Temple and Lehmann bounds for the Deutsch potential in the p wave

In the continuum in three dimensions, H = −½∇² + V(r) in atomic units, with V(r) = −(1 − e^(−0.25r))/r. Bound the lowest level E with ℓ = 1, using N-term polynomials in r times r² e^(−0.25r) or in r² times r² e^(−0.015r²) as reduced radial functions. Errors are relative to the binding energy.

Bounds are rounded outwards (lower ones down, upper ones up), and Temple's parameter ρ is rounded down. Errors and the gap come from the printed numbers.

Temple's bound, E ≥ ⟨H⟩ − σ²/(ρ − ⟨H⟩) with σ² = ⟨H²⟩ − ⟨H⟩², follows from (H − E)(H − ρ) ≥ 0. It needs a ρ above ⟨H⟩ and no higher than the rest of this sector's spectrum. Interval arithmetic shows V ≥ −0.01423 − 0.78/r. That Coulomb potential, a constant plus ½[−b/r] with b = 1.56, adds ½[−b²/(2n + 4)²] to that constant for n nodes. It therefore has its second level at −0.01423 + ½[−(1.56/6)²] ≈ −0.04803, so take ρ = −0.04803. For reference, node counting gives −0.070242496 < E < −0.070242495. The tables give the N-term Ritz upper bound, that state's variance and Temple bound, and Lehmann's lower bound. Brackets give errors from the middle of the node count's interval.

For u = r² e^(−0.25r), Hu/u = −0.5/r − 0.03125 + e^(−0.25r)/r. ⟨1/r⟩ = 1/8 = 0.125 and ⟨e^(−0.25r)/r⟩ = 2/81 ≈ 0.0246914, so ⟨H⟩ ≈ −0.0690586. The square is 0.25/r² + 0.03125/r + 0.0009765625 − e^(−0.25r)/r² − 0.0625e^(−0.25r)/r + e^(−0.5r)/r², so ⟨H²⟩ ≈ 0.005208333 + 0.003906250 + 0.000976563 − 0.006172840 − 0.001543210 + 0.002604167 ≈ 0.004979263 and σ² ≈ 0.00021017. Temple subtracts 0.00021017/0.021029 ≈ 0.009994.
With u normalized and ru added, the matrices of 1, H and H² are S ≈ [[1, 10], [10, 120]], H ≈ [[−0.0690586, −0.680813], [−0.680813, −7.37209]] and G ≈ [[0.00497926, 0.0461918], [0.0461918, 0.481042]]. From the unrounded entries, Ritz's equation is λ² + 0.102143λ + 0.00228001 ≈ 0. Lehmann's bound, the best Temple bound in the span, is the root below ρ of det(G − ρH − λ(H − ρS)), here λ² + 0.0105096λ − 0.00454665 ≈ 0.
N | Ritz | its σ² | its Temple bound | Lehmann
1 | −0.0690 (1.8%) | 0.000210 | −0.0791 (13%) | −0.0791 (13%)
2 | −0.0691 (1.6%) | 0.000281 | −0.0825 (17%) | −0.0729 (3.8%)
3 | −0.06989 (0.50%) | 0.0000753 | −0.0734 (4.5%) | −0.07110 (1.2%)
4 | −0.070202 (0.058%) | 5.52×10⁻⁶ | −0.07046 (0.31%) | −0.07035 (0.15%)
6 | −0.0702402 (0.0033%) | 2.37×10⁻⁶ | −0.07035 (0.15%) | −0.070283 (0.058%)
8 | −0.07024205 (0.00063%) | 3.65×10⁻⁷ | −0.070259 (0.023%) | −0.0702471 (0.0066%)
At N = 8 (60 ms), the Ritz state's innermost 1% of probability carries 80% of σ², and its outermost 1% carries 3%. The node count's ρ = −0.0387 would take Lehmann's bound to −0.0702443 (0.0026%).

For u = r² e^(−0.015r²), Hu/u = −1/r + 0.075 − 0.00045r² + e^(−0.25r)/r. ⟨1/r⟩ = 2√3/(15√π) ≈ 0.130294, ⟨r²⟩ = 250/3 ≈ 83.3333 and ⟨e^(−0.25r)/r⟩ ≈ 0.0238438, so ⟨H⟩ ≈ −0.0689502. The square is 1/r² − 0.15/r + 0.005625 + 0.0009r − 0.0000675r² + 0.0000002025r⁴ − 2e^(−0.25r)/r² + 0.15e^(−0.25r)/r − 0.0009r e^(−0.25r) + e^(−0.5r)/r², so ⟨H²⟩ ≈ 0.02000000 − 0.01954410 + 0.00562500 + 0.00781764 − 0.00562500 + 0.00196875 − 0.00969258 + 0.00357657 − 0.00089451 + 0.00164024 ≈ 0.00487201 and σ² ≈ 0.00011788. Temple subtracts 0.00011788/0.020920 ≈ 0.005635.
Adding r²u gives S ≈ [[1, 83.3333], [83.3333, 9722.22]], H ≈ [[−0.0689502, −5.81737], [−5.81737, −562.039]] and G ≈ [[0.00487201, 0.415054], [0.415054, 38.2976]]. From the unrounded entries, Ritz's equation is λ² + 0.0946176λ + 0.00176793 ≈ 0. Lehmann's is λ² + 0.0824316λ + 0.000585290 ≈ 0.
N | Ritz | its σ² | its Temple bound | Lehmann
1 | −0.0689 (1.9%) | 0.000118 | −0.0746 (6.2%) | −0.0746 (6.2%)
2 | −0.0689 (1.9%) | 0.000119 | −0.0747 (6.3%) | −0.0746 (6.2%)
3 | −0.070116 (0.18%) | 0.0000262 | −0.0714 (1.6%) | −0.07123 (1.4%)
4 | −0.070117 (0.18%) | 0.0000252 | −0.0713 (1.5%) | −0.07112 (1.2%)
6 | −0.070220 (0.032%) | 7.50×10⁻⁶ | −0.07056 (0.45%) | −0.07053 (0.41%)
8 | −0.0702366 (0.0084%) | 2.93×10⁻⁶ | −0.07037 (0.18%) | −0.07036 (0.17%)
At N = 8 (1.6 s), the Ritz state's innermost 1% of probability carries 49% of σ², and its outermost 1% carries 6%.

With ρ = −0.04803, the tables give at best −0.0702471 ≤ E ≤ −0.07024205, a gap of 0.0072%.